Exact dimer ground states of a spin-(3/2, 3/2, ½) chain with one dimer and a lone spin per cell

Each cell n ∈ ℤ has spins aₙ, bₙ and cₙ of lengths 3/2, 3/2 and ½ (ħ = 1), in that order. With Tₙ = aₙ + bₙ,

H = D + λV, D = Σₙ 0.5 Tₙ², V = Σₙ [bₙ·Tₙ₊₁ − cₙ·Tₙ + aₙ₊₁·Tₙ].

Singlets on these dimers have energy 0. Bracket the range −λ₋ ≤ λ ≤ λ₊ in which no state is lower.

Bounds are rounded outwards (lower ones down, upper ones up), but values after ≈ are rounded to the nearest. Percentages come from the printed bounds.

If C is a spin, or a sum of spins, outside a dimer of total spin T, and has length at most ℓ, then −r T²/2 ≤ C·T ≤ ℓ T²/2, with r = 1 for ℓ = ½ and ℓ + 1 otherwise, the triplet being the worst case. H ≥ 0 as long as each dimer's term in D pays for its terms in λV.

For λ > 0, the terms of V, grouped by dimer, obey (bₙ₋₁ + aₙ₊₁)·Tₙ − cₙ·Tₙ ≥ −(4 + 1/2) Tₙ²/2, so λ₊ ≥ 2/9. H is also the sum of the translates of

0.3 T₁² + 0.2 T₂² + λ[b₁·T₂ − c₁·T₁ + a₂·T₁],

which on a₁…b₂ first turns negative at |λ| = 0.2668 for total spin ½, 0.2296 for 3/2, 0.3173 for 5/2 and 0.4411 for 7/2 (and no sooner for any other), so λ₊ ≥ 0.229.

Any state with ⟨λV⟩ < 0 wins once |λ| > ⟨D⟩/|⟨V⟩|. Trial states that gained little or nothing are left out. As a product state that repeats every two cells, couple b₁ + c₁ (spin 2) with a₂ to total spin ½, pointing down, so that ⟨b₁·a₂⟩ = −27/8, ⟨c₁·a₂⟩ = −9/8, ⟨bᶻ₁⟩ = −3/4, ⟨cᶻ₁⟩ = −1/4 and ⟨aᶻ₂⟩ = 1/2; likewise b₂ + c₂ with a₃, pointing up. Per cell this has ⟨D⟩ = 33/8 and ⟨V⟩ = −135/16, so λ₊ ≤ 22/45 ≈ 0.4889. The best state of a finite run, with singlets and unpolarized lone spins elsewhere, gives λ₊ ≤ 0.4583 on a₁…b₂ (total spin 3/2) and 0.4254 on a₁…c₂ (2). Matrix-product states of bond dimension χ give λ₊ ≤ 2.5262/6.7038 ≤ 0.3769 (χ = 4), 0.9037/3.1123 ≤ 0.2904 (χ = 8), 0.6493/2.3884 ≤ 0.2719 (χ = 16) and 0.6474/2.3884 ≤ 0.2711 (χ = 32). The shares printed above for a₁…b₂ are rounded, so its optimized bound below is higher. Sharing each term among its copies in a cluster, equally or optimally, gives these lower bounds on λ₊:

best cluster tried of each length | equal shares | optimized | short of 0.2711 by | time
a₁…b₂ | 0.229 | 0.230 | 15% | 0.05 s
a₁…c₂ | 0.231 | 0.231 | 15% | 0.09 s
a₁…a₃ | 0.207 | 0.238 | 12% | 0.8 s
b₁…c₃ | 0.207 | 0.238 | 12% | 4 s

So 0.238 ≤ λ₊ ≤ 0.2711. The lower bound comes from the row a₁…a₃, and the upper from the state with χ = 32, by separate certificates that are not printed.

For λ < 0, the terms of −V, grouped by dimer, obey cₙ·Tₙ − (bₙ₋₁ + aₙ₊₁)·Tₙ ≥ −(1 + 3) Tₙ²/2, so λ₋ ≥ 1/4. H is also the sum of the translates of

(1/3) T₁² + (1/6) T₂² + λ[b₁·T₂ − c₁·T₁ + a₂·T₁],

which on a₁…b₂ first turns negative at |λ| = 0.2756 for total spin ½, 0.3141 for 3/2, 0.3715 for 5/2 and 0.4313 for 7/2 (and no sooner for any other), so λ₋ ≥ 0.275.

As a product state that repeats every cell, point a₁, b₁ up and c₁ down. Per cell this has ⟨D⟩ = 6 and ⟨V⟩ = 21/2, so λ₋ ≤ 4/7 ≈ 0.5714. Finite runs give λ₋ ≤ 0.5224 on a₁…b₂ (total spin ½) and 0.4448 on a₁…c₂ (0). Matrix-product states give λ₋ ≤ 2.2055/5.1847 ≤ 0.4254 (χ = 4), 1.1926/3.2411 ≤ 0.368 (χ = 8), 0.5990/1.7785 ≤ 0.3369 (χ = 16) and 0.5769/1.7480 ≤ 0.3301 (χ = 32). The shares printed above for a₁…b₂ are rounded, so its optimized bound below is higher. Clusters give these lower bounds on λ₋:

best cluster tried of each length | equal shares | optimized | short of 0.3301 by | time
a₁…b₂ | 0.261 | 0.276 | 16% | 0.05 s
a₁…c₂ | 0.276 | 0.276 | 16% | 0.07 s
a₁…a₃ | 0.257 | 0.288 | 13% | 0.7 s
b₁…c₃ | 0.257 | 0.288 | 13% | 4 s

So 0.288 ≤ λ₋ ≤ 0.3301. The lower bound comes from the row a₁…a₃, and the upper from the state with χ = 32, by separate certificates that are not printed.